Temple's bound or Lehmann's? Two Cl–O σ bonds and two lone pairs of dichlorine monoxide with its Cl1–O and O–Cl3 bonds stretched to 2.95 Å

Dichlorine monoxide (Cl₂O, SMILES ClOCl, with its heavy atoms numbered from the left), with its Cl1–O and O–Cl3 bonds stretched from 1.69 to 2.95 Å. It lies in the yz plane. We keep 8 electrons in 6 atom-centred combinations of RHF/6-31G orbitals, and freeze the other 34. They are 1 = p(Cl1→O), 2 = p(O→Cl1), 3 = p(O→Cl3), 4 = p(Cl3→O), 5 = px(O), 6 = p(Cl1).
H = Σ h_pq E_pq + ½ Σ (pq|rs) (E_pq E_rs − δ_qr E_ps), where E_pq = a†_p↑ a_q↑ + a†_p↓ a_q↓. It is defined by these rounded integrals, in millihartree, with h_pq = h_qp and (pq|rs) = (qp|rs) = (rs|pq). Any others are small, and are set to zero.
h11 = −2355, h22 = −3517, h33 = −3499, h44 = −1665, h55 = −3549, h66 = −2293, h12 = 19, h13 = −3, h14 = −1, h16 = 1, h24 = −4, h26 = 1, h34 = 10, h36 = 3, h46 = −1
(11|11) = 519, (11|22) = 204, (11|33) = 190, (11|44) = 112, (11|55) = 191, (11|66) = 469, (22|22) = 775, (22|33) = 697, (22|44) = 190, (22|55) = 717, (22|66) = 182, (33|33) = 775, (33|44) = 204, (33|55) = 717, (33|66) = 173, (44|44) = 520, (44|55) = 191, (44|66) = 109, (55|55) = 821, (55|66) = 173, (66|66) = 536
(12|12) = 2, (16|16) = 29, (23|23) = 39, (25|25) = 40, (34|34) = 2, (35|35) = 40
(11|12) = −4, (22|12) = −13, (22|13) = 2, (22|24) = 2, (22|34) = −12, (22|36) = −2, (33|12) = −12, (33|13) = 2, (33|24) = 2, (33|34) = −13, (33|36) = −2, (44|16) = 2, (44|34) = −4, (55|12) = −13, (55|13) = 2, (55|24) = 2, (55|34) = −13, (55|36) = −2, (66|12) = −5

The aim is a narrow proved window on the lowest singlet level of one symmetry. The exact low levels and their states were computed first, by diagonalization. No proof relies on them, but they were used to pose the problem, and help to choose the symmetry, where to start, which bounds to try or keep and when to stop. A ket such as |2u2dud⟩ is the normalized, spin-adapted configuration with those occupations n1, n2, …, where u and d are single electrons that raise and lower the running spin by ½ (Condon–Shortley phases, creators in orbital order). Numbers are shown rounded, so 0.00 need not be exactly zero, and bounds are rounded outwards. Any number whose inputs aren't all shown comes from unrounded values, and a list of the lowest or largest may stop within a tie.

Setting up
Every term of H conserves the parity of n5. E₁ ≤ E₂ ≤ … are the levels of H on the 40 singlet configurations of 8 electrons with n5 odd.
Measure energies from ⟨2u2dud|H|2u2dud⟩ = −13714. The mean field of |2u2dud⟩, F_pq = h_pq + Σ_r n_r [(pq|rr) − ½(pr|rq)], has F11 = −495.5, F22 = −299.5, F33 = −593.5, F44 = −285, F55 = −301.5, F66 = −306, F12 = −33.5 and F34 = −30, with the rest at most 3 in size.
The lowest diagonal energies:
  |2u2dud⟩ at 0, |u2dud2⟩ at 3, |ud2ud2⟩ at 6, |22udud⟩ at 7, |2u2udd⟩ at 40, |uu2dd2⟩ at 42

A trial state for E₁
Let ψ be the normalized lowest state in a trial space of selected configurations, with the mean μ (an upper bound), the residual r = (H − μ)ψ and the variance σ² = |r|². Select |2u2dud⟩. Then μ = 0.0 and σ² = 3885. Adding a configuration f, with residual r and Δ = H_ff − μ, should lower μ by the second-order gain √(Δ²/4 + r²) − Δ/2 ≈ r²/Δ. Each addition cancels its share of σ², but brings new residuals.
Candidates to add:
  |2u2udd⟩: r = 34.6, Δ = 40, gain 20, share 31%
  |2ud2ud⟩ (p(O→Cl3) → p(Cl3→O)): r = 32, Δ = 424, gain 2.4, share 26%
  |u22dud⟩ (p(Cl1→O) → p(O→Cl1)): r = 40, Δ = 380.5, gain 4.2, share 41%
Add |2u2udd⟩ and |u22dud⟩, the best two of these for μ. Then μ = −23.0 and σ² = 1370. If the first level is E and the second is at least β > μ, then ⟨(H − E)(H − β)⟩ ≥ 0 gives Temple's bound E ≥ μ − σ²/(β − μ), whose last term is the loss.

How many states to follow
The eigenvalues θ₁ ≤ θ₂ ≤ … of H in a trial space of selected configurations (Ritz values) bound the levels from above. Their unit vectors φ_k, with the largest coefficient positive, have residuals r_k = (H − θ_k)φ_k outside that space. Select |2u2dud⟩, |u2dud2⟩, |ud2ud2⟩, |22udud⟩, |2u2udd⟩, |u22dud⟩, |uu2dd2⟩ and |22uudd⟩. Their matrix's lower triangle:
  |2u2dud⟩: 0
  |u2dud2⟩: 0, 3
  |ud2ud2⟩: 1.5, 0, 6
  |22udud⟩: 0, 1.5, 0, 7
  |2u2udd⟩: 34.64, 0, −2.6, 0, 40
  |u22dud⟩: 40, −2.5, 0.50, −5, 0, 380.5
  |uu2dd2⟩: −2.6, 0, 34.6, 0, −1.5, 0.87, 42
  |22uudd⟩: 0, −2.6, 0, 34.64, 0, 0, 0, 43
The lowest Ritz values are −24.02, −14.49, −14.0, 3.3, 57.2 and 64.0, and |r₁|² = 1710. As no β can pass θ₂, Temple's bound for φ₁ must lose at least 1710/9.53 = 170. Lehmann's bound is Temple's for m states at once. If level m + 1 is at least β > θ_m, then levels 1 to m are at least the eigenvalues, in order, of the matrix L_kl = θ_k δ_kl − r_k·r_l/√((β − θ_k)(β − θ_l)).
Up to E₅, the exact levels have a gap of over 25 only above E₄. So follow four states.

A lower bound on E₅
Onsager's argument and a short sum of squares were tried first, but gave no gap wide enough to keep. Gershgorin's theorem, with positive weights w, comes from a square (w_g c_f ± w_f c_g)² in the amplitudes of each two coupled configurations. Outside a chosen model space, it puts H above the diagonal matrix G_f = H_ff − R_f/w_f, with R_f = Σ |H_fg| w_g over the others outside. If the model space has m configurations, then by min-max level m + 1 is at least the lowest row G_f.
Take |2u2dud⟩, |u2dud2⟩, |ud2ud2⟩ and |22udud⟩ as the model space. Equal weights give:
  |2u2udd⟩: 40 − (40 to |u22udd⟩ + 32 to |2uu2dd⟩ + 2.6 to |2udud2⟩ + 8.9 to 7 others) = −43.5
  |uu2dd2⟩: 42 − (32 to |uud2d2⟩ + 4.9 to |u220d2⟩ + 3 to |2uudd2⟩ + 8.8 to 7 others) = −7
  |u2udd2⟩: 45 − (49 to |u220d2⟩ + 38 to |u202d2⟩ + 33 to |2uudd2⟩ + 14.5 to 8 others) = −89.5
The other 33 rows are at least 19. So E₅ ≥ −90. No weights can lift every row above a configuration's second-order energy, the lowest root of t = H_ff − Σ H_fg²/(H_gg − t), since each neighbour g needs w_g ≥ |H_fg| w_f/(H_gg − t). The lowest root, for |u2udd2⟩, is t = 45 − 49²/(428 − t) − 38²/(467 − t) − 33²/(445 − t) − … = 33. The true limit for weights is 32 (computed), the lowest level outside the model space if every coupling is made negative. To reach a target t, start at w = 1 and keep raising each weight to the first whole number above R_f/(H_ff − t).
Take the target t = 30, which bisection finds to be the highest multiple of 5 that weights of up to 40 reach. Four rows fall short, the worst needing 83/10 = 8.3 for |2u2udd⟩, 49/12 = 4.1 for |uu2dd2⟩ and 134.5/15 = 9.0 for |u2udd2⟩. The weights settle at 30 for |u2udd2⟩; 22 for |2u2udd⟩; 9 for |uu2dd2⟩; 7 for |22uudd⟩; 4 for |u220d2⟩; 3 for |u22udd⟩, |2uudd2⟩ and |u202d2⟩; 2 for |2uu2dd⟩; 1 elsewhere. For example:
  |2u2udd⟩: 40 − (40·3 to |u22udd⟩ + 32·2 to |2uu2dd⟩ + 26 to 8 others)/22 = 30
  |u2udd2⟩: 45 − (49·4 to |u220d2⟩ + 38·3 to |u202d2⟩ + 128 to 9 others)/30 = 30
So E₅ ≥ 30.

Trial states for E₁
Select |2u2dud⟩, |u2dud2⟩, |ud2ud2⟩, |22udud⟩, |2u2udd⟩, |u22dud⟩, |uu2dd2⟩ and |22uudd⟩, and follow four states. Then θ = (−24.0, −14.5, −14.0, 3.3) and |r|² = (1710, 3840, 4620, 3550). Here φ₁ = 0.83|2u2dud⟩ − 0.46|2u2udd⟩ − 0.27|ud2ud2⟩ + 0.16|uu2dd2⟩ + …; φ₂ = 0.82|22udud⟩ − 0.50|22uudd⟩ − 0.20|ud2ud2⟩ − 0.14|u2dud2⟩ + …; φ₃ = 0.79|ud2ud2⟩ − 0.48|uu2dd2⟩ + 0.27|2u2dud⟩ + 0.20|22udud⟩ + …; φ₄ = 0.99|u2dud2⟩ + 0.14|22udud⟩ − 0.06|22uudd⟩ + 0.01|2u2dud⟩ + …. With β = 30, L11 = −24.02 − 1714/54.02 = −55.75, L22 = −14.5 − 3840/44.5 = −101, L33 = −14.0 − 4620/44.0 = −119, L44 = 3.3 − 3550/26.7 = −130, L13 = 1095/√(54.02·44.0) = 22.5, L24 = −235/√(44.5·26.7) = −6.8 and L34 = 572/√(44.0·26.7) = 17. The other entries are no larger than the last three. Its eigenvalues give E₁ ≥ −146, E₂ ≥ −113, E₃ ≥ −100 and E₄ ≥ −48. From here, aim for a window of at most 5 on E₁.
Large residuals:
  |2220ud⟩: H_ff = 443, r₁ = 6.5, r₂ = −0.82·57 − 0.038·5.7 − 0.013·1.4 = −47, r₃ = −9.5, r₄ = −7.8
  |2ud2ud⟩: H_ff = 424, r₁ = 0.83·32 + 0.030·2 = 27, r₂ = −2.9, r₃ = 8.4, r₄ = −0.01
  |2udud2⟩: H_ff = 441, r₁ = −1.8, r₂ = −3.2, r₃ = −4.3, r₄ = 0.989·33 + 0.14·0.50 + 0.056·0.87 − 0.0080·2.6 + … = 33
  |202ud2⟩: H_ff = 467, r₁ = 11, r₂ = 9.0, r₃ = −0.79·45 − 0.27·0.71 − 0.15·1.2 = −36, r₄ = −0.08
  |u220d2⟩: H_ff = 428, r₁ = 1.4, r₂ = −2.9, r₃ = −5.7, r₄ = 0.989·28 − 0.0012·4.9 + 0.0075·0.71 − 0.0014·2.8 = 28
  |u2udd2⟩: H_ff = 45, r₁ = 0.27, r₂ = −6.1, r₃ = −1.5, r₄ = 0.989·33 − 0.14·2.6 + 0.056·1.5 − 0.0075·4.3 = 32
  |u202d2⟩: H_ff = 467, r₁ = −0.10, r₂ = −3.1, r₃ = −0.87, r₄ = 0.989·22 = 22
  |udu2d2⟩: H_ff = 445.5, r₁ = −8.6, r₂ = −6.5, r₃ = 0.79·32 − 0.040 = 25, r₄ = 1.0
  |022ud2⟩: H_ff = 427, r₁ = 16, r₂ = 10, r₃ = −0.79·58 − 0.040·7.1 + 0.026·2.1 = −46, r₄ = 6.9
This step's goal is to bring the window on E₁ below 4.6. Steps of up to six configurations were tried, but the best of each size falls short of that. Add all but |2ud2ud⟩, |2udud2⟩ and |udu2d2⟩, the best six of these for the window on E₁. Then θ = (−27.0, −24.4, −20.8, −17.4) and |r|² = (1180, 1200, 1290, 1370). With β = 30, L11 = −26.96 − 1177/57.0 = −47.6, L22 = −24.4 − 1205/54.4 = −46.55, L33 = −20.8 − 1294/50.8 = −46.3, L44 = −17.4 − 1370/47.4 = −46.3, L14 = −101.4/√(57.0·47.4) = −1.95, L23 = 139/√(54.4·50.8) = 2.6 and L34 = 156/√(50.8·47.4) = 3.2. The other entries are no larger than the last three. Its eigenvalues give E₁ ≥ −51.5, E₂ ≥ −48.6, E₃ ≥ −45.7 and E₄ ≥ −41.2. Choosing by |r₄| gives θ = (−26.8, −24.7, −19.3, −17.3), |r|² = (835, 1370, 2040, 1550), E₁ ≥ −72.0.
Large residuals:
  |2202ud⟩: H_ff = 454, r₁ = −8.8, r₂ = 15, r₃ = 12, r₄ = −32
  |2uu2dd⟩: H_ff = 426, r₁ = 8.3, r₂ = 6.3, r₃ = −10, r₄ = −4.5
  |2ud2ud⟩: H_ff = 424, r₁ = −16, r₂ = −10, r₃ = 20, r₄ = 4.9
  |2uudd2⟩: H_ff = 445, r₁ = 7.1, r₂ = −13, r₃ = −1.0, r₄ = −8.9
  |2udud2⟩: H_ff = 441, r₁ = −12, r₂ = 22, r₃ = −5.3, r₄ = 12
  |u22udd⟩: H_ff = 409.5, r₁ = 7.5, r₂ = 9.4, r₃ = −13, r₄ = −0.25
  |uud2d2⟩: H_ff = 440.5, r₁ = −11, r₂ = −3.0, r₃ = −9.5, r₄ = −1.9
  |udu2d2⟩: H_ff = 445.5, r₁ = 19, r₂ = 8.4, r₃ = 18, r₄ = 5.2
This step's goal is to bring the window on E₁ below 4.6. Steps of fewer configurations were tried first, but the best of each size falls short of that. Add all but |2uu2dd⟩ and |2uudd2⟩, the best six of these for the window on E₁. Then θ = (−29.16, −26.52, −23.41, −19.89) and |r|² = (188, 254, 137, 210). With β = 30, L11 = −29.159 − 188/59.2 = −32.335, L22 = −26.52 − 254/56.5 = −31.0, L33 = −23.408 − 136.7/53.4 = −25.97, L44 = −19.888 − 210/49.9 = −24.1, L14 = 80.3/√(59.2·49.9) = 1.48, L24 = −100.3/√(56.5·49.9) = −1.89 and L34 = −62.1/√(53.4·49.9) = −1.2. The other entries are no larger than the last three. Its eigenvalues give E₁ ≥ −32.98, E₂ ≥ −31.6, E₃ ≥ −26.07 and E₄ ≥ −22.86. Choosing by |r₁| gives θ = (−29.177, −26.40, −23.24, −19.95), |r|² = (177, 288, 214, 183), E₁ ≥ −33.06. Choosing by |r₂| gives θ = (−29.02, −26.83, −23.21, −20.07), |r|² = (253, 134, 219, 130), E₁ ≥ −33.88.

Result
The states that were shown but not kept give E₁ ≤ −29.17, E₂ ≤ −26.83 and E₄ ≤ −20.07. Here φ₁ = 0.60|ud2ud2⟩ − 0.50|2u2dud⟩ − 0.32|uu2dd2⟩ − 0.31|u2dud2⟩ + …; φ₂ = 0.65|u2dud2⟩ − 0.39|u2udd2⟩ − 0.37|22udud⟩ − 0.36|2u2dud⟩ + …; φ₃ = 0.56|ud2ud2⟩ + 0.55|2u2dud⟩ − 0.38|22udud⟩ − 0.30|2u2udd⟩ + …; φ₄ = 0.66|22udud⟩ + 0.43|u2dud2⟩ − 0.35|22uudd⟩ + 0.27|2u2dud⟩ + ….
So E₁ lies in [−32.98, −29.17], a window of 3.81. Also E₂ lies in [−31.6, −26.83], E₃ lies in [−26.07, −23.4] and E₄ lies in [−22.86, −20.07]. Diagonalization gives E₁ = −29.58, E₂ = −27.1, E₃ = −23.71, E₄ = −20.33 and E₅ = 51 (computed). Even with the exact E₂ as β, Temple's bound for φ₁ would lose 188/2.06 = 91.
The bootstrap bounds an operator from below by writing it, at fixed electron number and spin, as a constant plus spin-summed squares |O|² = O†O of combinations of aa, a†a† or a†a (the P, Q and G conditions). Its certificates are checked exactly but not printed. The bootstrap of H itself was also solved along the way, and gives the unused bound E₁ ≥ −32.5, which is tighter than the −32.98 used above.